Weighted clusters for the spin-1/2 Heisenberg model in a field on a modulated face-centred cubic lattice, J = (0.3, 0.8, 1), h = 2

Spins 1/2 sit on an infinite face-centred cubic lattice with a periodic pattern of couplings. Its 3D cell has two sites (A1, A2), and A1(1,0,0) is A1 shifted by (1,0,0) cells. Each cell's twelve bonds form three symmetry classes:
class 1, J₁ = 0.3: A1–A1(1,0,0), A2–A2(0,1,0) (making chains)
class 2, J₂ = 0.8: A1–A2, A1–A2(−1,0,0), A1–A2(0,1,0), A1–A2(0,0,1), A1–A2(−1,1,0), A1–A2(−1,0,1), A1–A2(0,1,1), A1–A2(−1,1,1) (making a connected net)
class 3, J₃ = 1: A1–A1(0,1,0), A2–A2(1,0,0) (making chains)
H = Σ J Sᵢ·Sⱼ − h Σ Sᶻᵢ counts each bond once, with h = 2 and ħ = 1. Bound the ground-state energy per site, e.

Bounds are rounded outwards (lower ones down, upper ones up). Unless stated otherwise, gaps and percentages come from the printed numbers.

Let c₁, c₂, c₃ be the means of ⟨S·S⟩ over each class and m that of ⟨Sᶻ⟩ over the sites. Then e = 0.3 c₁ + 3.2 c₂ + c₃ − 2m. Let each bond take the field (2/9)|J| from each end. One bond splits by its total Sᶻ, with levels −0.225, 0.075, 1/120, 17/120 in class 1; −0.6, 0.2, 1/45, 17/45 in class 2; −0.75, 0.25, 1/36, 17/36 in class 3. Term by term, e ≥ −0.225 − 4 × 0.6 − 0.75 = −3.3750.

Any state bounds e from above. These repeat a unit along the given cell vectors, perhaps with commuting or disjoint gates on top, so that interval arithmetic can evaluate them on the infinite lattice.
optimized unit | repeated by | e ≤
two unentangled spins | (1,0,0) (0,1,0) (0,0,1) | −0.6312
two spins with 12 commuting gates exp(−iθSᶻSᶻ), one a bond, in local axes | (1,0,0) (0,1,0) (0,0,1) | −0.7387
one 16-site cluster | (2,0,−1) (1,1,1) (0,2,−1) | −0.6938
one 16-site cluster joined by four 4-site gates | (2,−1,1) (1,2,0) (1,−1,−1) | −0.7216

For Anderson's cluster bound, spread one cell's total couplings, 0.6 for c₁, 6.4 for c₂, 2 for c₃ and −4 for m, over the matching terms in a cluster, to make an operator W. Averaged over its symmetry copies, ⟨W⟩ = 2e in the ground state, so e ≥ λ/2 for its lowest eigenvalue λ. The weights can be tuned, and other terms added with weights that cancel over equivalent places, since neither changes that average. These are five of 38 clusters tried with tuned weights, each the best trade-off of bound and simplicity in its size range, except IV, picked as a weaker contrast:
I, a class-3 bond with five of its 18 neighbours: A1, A1(0,1,0), A1(−1,0,0), A2(−1,1,0), A2(−1,1,1), A2(0,1,0), A2(0,1,1)
II, a tetrahedron with five of its 24 neighbours: A1, A2, A1(0,−1,0), A2(−1,0,0), A1(−1,−1,0), A1(−1,0,0), A2(−1,0,1), A2(−1,−1,0), A1(0,−1,−1)
III, a tetrahedron with eight of its 24 neighbours: A1, A2, A1(0,−1,0), A2(−1,0,0), A1(−1,−1,0), A1(−1,0,0), A2(−1,0,1), A2(−1,−1,0), A1(0,−1,−1), A2(0,−1,0), A1(0,0,−1), A2(−1,1,0)
IV, a square with eight of its 26 neighbours: A1, A1(1,0,0), A1(1,1,0), A1(0,1,0), A2, A2(0,0,1), A2(0,2,0), A2(0,2,1), A1(0,−1,0), A1(1,−1,0), A1(0,2,0), A1(1,2,0)
V, a triangle with ten of its 22 neighbours: A1, A2, A1(0,−1,0), A2(−1,0,0), A2(0,0,1), A2(−1,0,1), A1(1,0,0), A1(1,−1,0), A2(1,0,0), A1(−1,0,0), A1(−1,−1,0), A2(0,1,0), A2(0,−1,0)

The table has certified lower bounds on e, with the number of free weights in brackets. The gap is from a row's best bound to the best trial state's energy, relative to that energy's magnitude, 0.7387.
cluster | sites | bonds by class | equal weights | tuned weights | added pair terms | added three-site terms | gap | seconds
I | 7 | 1+10+3 | −1.1462 | −1.0020 (9) | −0.9949 (21) | −0.9643 (57) | 31% | 0.7
II | 9 | 3+15+3 | −1.1047 | −0.9604 (26) | −0.9549 (78) | not run | 29% | 2
III | 12 | 5+22+5 | −1.0181 | −0.8979 (40) | −0.8851 (146) | not run | 20% | 36
IV | 12 | 4+16+6 | −1.2683 | −1.1417 (5) | −1.1005 (13) | −1.0748 (39) | 45% | 8
V | 13 | 6+22+6 | −1.0595 | −0.9204 (25) | −0.9038 (87) | not run | 22% | 41
On III, tuned weights close 43% of the gap from −1.0181 and added pair terms 4.6%. The 9 sites of II beat the 12 of IV by 0.1199.

Number the sites of I from 1 to 7. Each row's terms share its weight evenly.
for | terms | equal weight | mean in a ground state of that W | tuned weight
c₁ | 1–3 | 0.6 | −0.097 | 0.6
c₂ | 1–4, 1–5 | 1.28 | −0.014 | 1.999
c₂ | 1–6, 1–7 | 1.28 | −0.479 | 1.286
c₂ | 2–4, 2–5 | 1.28 | −0.464 | 1.366
c₂ | 2–6, 2–7 | 1.28 | −0.092 | 0.964
c₂ | 3–4, 3–5 | 1.28 | −0.464 | 0.785
c₃ | 1–2 | 2/3 | 0.082 | 1.153
c₃ | 4–6, 5–7 | 4/3 | −0.050 | 0.847
m | 1 | −4/7 | −0.167 | −1.205
m | 2 | −4/7 | −0.056 | −0.771
m | 3 | −4/7 | 0.071 | −0.32
m | 4, 5 | −8/7 | 0.008 | −1.273
m | 6, 7 | −8/7 | 0.318 | −0.431
Equal weights let c₂ be −0.479 on 1–6 but −0.014 on the equivalent 1–4. Tuning gives these two terms the weights 0.64 and 1.0, and both means become −0.317 in a mixture of the tuned W's lowest states. For total Sᶻ = −5/2, −3/2, −1/2, 1/2, 3/2, W's lowest levels are 0.1346, −1.4406, −2.0045, −2.0041, −2.0037, and no other sector goes below the least of them. With these rounded weights, interval Cholesky factorization proves W ≥ −2.0045, so e ≥ −1.0023. The table's −1.0020 comes from a separate certificate, with the weights tuned to seven decimals.

That optimum still tells apart operators that the lattice makes equivalent. Added terms equalize the sets (a), (b) and (c) in turn, each the best of up to four tried, using six of the twelve further free weights.
set | added terms | mean just before its turn | weight
(a) | Sᶻ₁Sᶻ₂ | 0.056 | 0.298
(a) | Sᶻ₄Sᶻ₆, Sᶻ₅Sᶻ₇ | 0.021 | −0.298
(b) | SˣSˣ + SʸSʸ on 4–5 | 0.168 | −0.327
(b) | SˣSˣ + SʸSʸ on 6–7 | 0.216 | 0.327
(c) | Sᶻ₁Sᶻ₄, Sᶻ₁Sᶻ₅ | −0.086 | 0.516
(c) | Sᶻ₁Sᶻ₆, Sᶻ₁Sᶻ₇ | −0.092 | −0.876
(c) | Sᶻ₂Sᶻ₄, Sᶻ₂Sᶻ₅ | −0.081 | 0.465
(c) | Sᶻ₂Sᶻ₆, Sᶻ₂Sᶻ₇ | −0.081 | −0.1
(c) | Sᶻ₃Sᶻ₄, Sᶻ₃Sᶻ₅ | −0.084 | −0.005
The 13 earlier weights are now 0.6, 1.639, 1.556, 1.162, 1.136, 0.907, 0.976, 1.024, −1.115, −0.792, −0.376, −1.28, −0.437. With this rounding, W ≥ −1.9902, so e ≥ −0.9951, a gain of 0.0072. With unrounded weights, the three steps bring 51.6%, 21.5% and 26.9% of the gain. The table's −0.9949 comes from a separate certificate, with all 21 free weights tuned to seven decimals.

The best lower bound is the table's entry for III with added pair terms, whose certificate isn't printed. So −0.8851 ≤ e ≤ −0.7387, which is 0.1075 to 0.2539 below the unentangled state's −0.6312.
uncertified mean | optimum of cluster III | best trial state | difference × coefficient in e
c₁ | 0.0915 | 0.2294 | 0.0414
c₂ | −0.2284 | −0.2412 | −0.0410
c₃ | 0.0469 | 0.2294 | 0.1825
m | 0.1143 | 0.1325 | −0.0364
The last column adds up to 0.1465, which differs from cluster III's gap of 0.1464 owing to rounding.

Retuning cluster III, without added terms, at other values of h gives these bounds, beside its uncertified means:
h | e ≥ | c₁ | c₂ | c₃ | m
0.5 | −0.7872 | 0.08 | −0.25 | 0.01 | 0.03
1 | −0.8094 | 0.08 | −0.24 | −0.003 | 0.06
1.5 | −0.8465 | 0.10 | −0.25 | 0.05 | 0.09
2.5 | −0.9646 | 0.14 | −0.23 | 0.11 | 0.15
3 | −1.0467 | 0.14 | −0.21 | 0.12 | 0.18
4 | −1.2620 | 0.14 | −0.13 | 0.10 | 0.25
Used as a trial state at another h, the original ground state has energy e + (−m)(h − 2), which can't be below that row's bound. Since e ≤ −0.7387, h = 4 gives m ≤ (−1.2620 + 0.7387)/(−2) ≤ 0.262 and h = 0.5 gives m ≥ (−0.7872 + 0.7387)/1.5 ≥ −0.033.